A lower bound worked in full for ClAlN with N–Al–Cl at 105°, (3e, 3o)

The model geometry is linear, with these bond lengths in Å: Al–N 1.74; Al–Cl 2.08. From there the angle N–Al–Cl is set to 105°. H is the Coulomb Hamiltonian of 3 electrons in the 3 natural orbitals of a ²A′ CASSCF/cc-pVDZ solution, with 17 inner orbitals (14 a′, 3 a″) kept full.

Orbitals (Cs labels; main atomic weights):
1 (a″): π(Al–N); N 2p 78%, Al 3p 19%
2 (a′): N 2p
3 (a″): π*(Al–N); Al 3p 59%, N 2p 20%, non-valence 18%

With E_pq = Σ_σ a†_pσ a_qσ, and leaving out the constant energy of the nuclei and inner orbitals, H = Σ h_pq E_pq + ½ Σ (pq|rs)(E_pq E_rs − δ_qr E_ps). The integrals below, rounded to whole millihartrees (mEh), define this finite model, whose lower bounds say nothing about the continuum. Those not related to them by permutation symmetry are zero.
h₁₁ = −1396, h₂₂ = −1486, h₃₃ = −838, h₁₃ = 330
(11|11) = 525, (22|22) = 635, (33|33) = 413, (11|22) = 519, (11|33) = 442, (22|33) = 438
(12|12) = 27, (13|13) = 133, (23|23) = 14
(11|13) = −155, (12|23) = −14, (13|22) = −172, (13|33) = −108

Enclose its lowest doublet energy E by a trial state and a certificate short enough to check.

Energy bounds are rounded outwards (lower ones down, upper ones up), and floors on eigenvalues and the certificate's constant are rounded down. Gaps come from the printed energies.

The determinant Φ with occupations |210⟩ has E₀ = 2h₁₁ + h₂₂ + (11|11) + 2(11|22) − (12|12) = −2742. These orthogonal functions have its spin:
E₃₁²Φ/2, with coupling to Φ (13|13) = 133, lies −2h₁₁ + 2h₃₃ − (11|11) + (33|33) − 2(11|22) + 2(22|33) + (12|12) − (23|23) = 855 above it
E₂₁E₃₂Φ, with squared norm 2 and coupling to Φ −h₁₃ − (11|13) + 2(12|23) − (13|22) = −31
On Φ and these, H − E₀ has the lower triangle [0; 133, 855; −31, −36, 749]. The coefficients 1, −0.15, 0.03 give E ≤ −2742 − 21.5244/1.0243 ≤ −2763.01. Full CI, which is numerically exact, gives E ≤ −2763.370, so the correlation energy E₀ − E is 21.370 mEh.

On 3 electrons, H is a sum over pairs of K = (h + h′)/2 + v, where h and h′ act on the pair's two electrons and v is their repulsion. A doublet has on average 1.5 singlet and 1.5 triplet pairs. Each costs at least K's lowest eigenvalue for its spin (the D condition). The normalized pair 11 has 2×(−1396)/2 + 525 = −871.0, and 12 has (−1396 − 1486)/2 + 519 ± 27. Here are K's blocks, as rounded lower triangles, each with a floor on its eigenvalues that was proved by exact elimination.
Singlet 11, 13, 22, 33: [−871.0; 14.1, −542.0; 27.0, −19.8, −851.0; 133.0, 80.6, 14.0, −425.0] ≥ −915.5
Singlet 12, 23: [−895.0; −21.0, −710.0] ≥ −897.4
Triplet 12, 23: [−949.0; −7.0, −738.0] ≥ −949.3
Triplet 13: −808.0
So E ≥ −1.5×915.5 − 1.5×949.3 = −2797.2, a gap of 158% of the correlation energy.

Holes give the Q condition. The full shell has the Fock elements F₁₁ = −1396 + 525 + 2×519 − 27 + 2×442 − 133 = 891, F₂₂ = −1486 + 635 + 2×519 − 27 + 2×438 − 14 = 1022, F₃₃ = −838 + 413 + 2×442 − 133 + 2×438 − 14 = 1188 and F₁₃ = −263, and the energy tr(h + F) = −619. Its 3 holes have −F for h and the same repulsion, and form 1.5 singlet and 1.5 triplet pairs.
Singlet 11, 13, 22, 33: [−366.0; −33.2, −464.5; 27.0, −19.8, −387.0; 133.0, 33.2, 14.0, −775.0] ≥ −819.5
Singlet 12, 23: [−410.5; −54.5, −653.0] ≥ −664.7
Triplet 12, 23: [−464.5; 26.5, −681.0] ≥ −684.2
Triplet 13: −730.5
So E ≥ −619 − 1.5×819.5 − 1.5×730.5 = −2944.0, a gap of 845%.

Subtracting squares first does better. Let γ_pq = ⟨E_pq⟩ and Γ_pq,rs = Σ_στ ⟨a†_pσ a†_qτ a_sτ a_rσ⟩ = Γ_qp,sr = Γ_rs,pq in a real state, so that ⟨H⟩ = Σ h_pq γ_pq + ½ Σ (pr|qs) Γ_pq,rs. ‖B‖² is ⟨B†B⟩ summed over any spin components, P†_pq = a†_p↑a†_q↓ + a†_q↑a†_p↓ (one term if p = q), and σ_pq = a†_p σ a_q with Pauli's matrices.
s₁ = ‖σ₁₃ − 0.15σ₃₁ + 0.05σ₂₂‖² = 0.0675γ₁₁ + 0.0075γ₂₂ + 3γ₃₃ − 2.045Γ₁₃,₁₃ − 1.0225Γ₁₃,₃₁ − 0.0075Γ₂₂,₂₂ + 0.9Γ₁₁,₃₃ − 0.17Γ₁₂,₂₃ − 0.085Γ₁₂,₃₂
s₂ = ‖P†₂₂ + 0.31P†₁₁ + 0.05P†₃₃‖² = 1.0986 − 0.0961γ₁₁ − γ₂₂ − 0.0025γ₃₃ + 0.04805Γ₁₁,₁₁ + 0.5Γ₂₂,₂₂ + 0.00125Γ₃₃,₃₃ + 0.31Γ₁₁,₂₂ + 0.0155Γ₁₁,₃₃ + 0.05Γ₂₂,₃₃
s₃ = ‖P†₁₂ − 0.1P†₂₃‖² = 2.02 − γ₁₁ − 1.01γ₂₂ − 0.01γ₃₃ + 0.2γ₁₃ + Γ₁₂,₁₂ + Γ₁₂,₂₁ + 0.01Γ₂₃,₂₃ + 0.01Γ₂₃,₃₂ − 0.2Γ₁₂,₂₃ − 0.2Γ₁₂,₃₂

In ⟨H⟩ − 134.3s₁ − 80.3s₂ − 13.2s₃, these coefficients change:
constant: −1.0986×80.3 − 2.02×13.2 ≥ −114.89
γ₁₁: −1396 − 0.0675×134.3 + 0.0961×80.3 + 13.2 ≈ −1384.15
γ₂₂: −1486 − 0.0075×134.3 + 80.3 + 1.01×13.2 ≈ −1393.38
γ₃₃: −838 − 3×134.3 + 0.0025×80.3 + 0.01×13.2 ≈ −1240.57
γ₁₃: 660 − 0.2×13.2 = 657.36
Γ₁₁,₁₁: 262.5 − 0.04805×80.3 ≈ 258.64
Γ₁₂,₁₂: 519 − 13.2 = 505.8
Γ₁₂,₂₁: 27 − 13.2 = 13.8
Γ₁₃,₁₃: 442 + 2.045×134.3 ≈ 716.64
Γ₁₃,₃₁: 133 + 1.0225×134.3 ≈ 270.32
Γ₂₂,₂₂: 317.5 + 0.0075×134.3 − 0.5×80.3 ≈ 278.36
Γ₂₃,₂₃: 438 − 0.01×13.2 ≈ 437.87
Γ₂₃,₃₂: 14 − 0.01×13.2 ≈ 13.87
Γ₃₃,₃₃: 206.5 − 0.00125×80.3 ≈ 206.4
Γ₁₁,₂₂: 27 − 0.31×80.3 ≈ 2.11
Γ₁₁,₃₃: 133 − 0.9×134.3 − 0.0155×80.3 ≈ 10.89
Γ₁₂,₂₃: −28 + 0.17×134.3 + 0.2×13.2 ≈ −2.53
Γ₁₂,₃₂: −344 + 0.085×134.3 + 0.2×13.2 ≈ −329.94
Γ₂₂,₃₃: 14 − 0.05×80.3 ≈ 9.99
Sharing each, unrounded, among its equal moments gives new integrals, and a new K.
Singlet 11, 13, 22, 33: [−866.87; 13.21, −325.39; 2.11, −19.80, −836.66; 10.89, 79.68, 9.99, −827.77] ≥ −869.88
Singlet 12, 23: [−869.16; −1.90, −865.24] ≥ −869.93
Triplet 12, 23: [−896.76; −0.63, −892.97] ≥ −896.87
Triplet 13: at least −866.04
So E ≥ −114.89 − 1.5×869.93 − 1.5×896.87 = −2765.09, a gap of 8.0%, and with the short trial state −2765.09 ≤ E ≤ −2763.01.

What each square buys, with the weights optimized afresh each time:
square | E ≥ with those up to it | E ≥ with all but it
s₁ | −2779.6 | −2781.7
s₂ | −2772.9 | −2779.6
s₃ | −2765.1 | −2772.9

A semidefinite program over all squares of aa, a†a† and a†a (DQG) certifies −2763.819 (a gap of 2.1%, in 0.02 s). Adding T1 and T2′, the sums of two squares of cubic operators whose three-electron terms cancel, gives −2763.371 (exact but for rounding).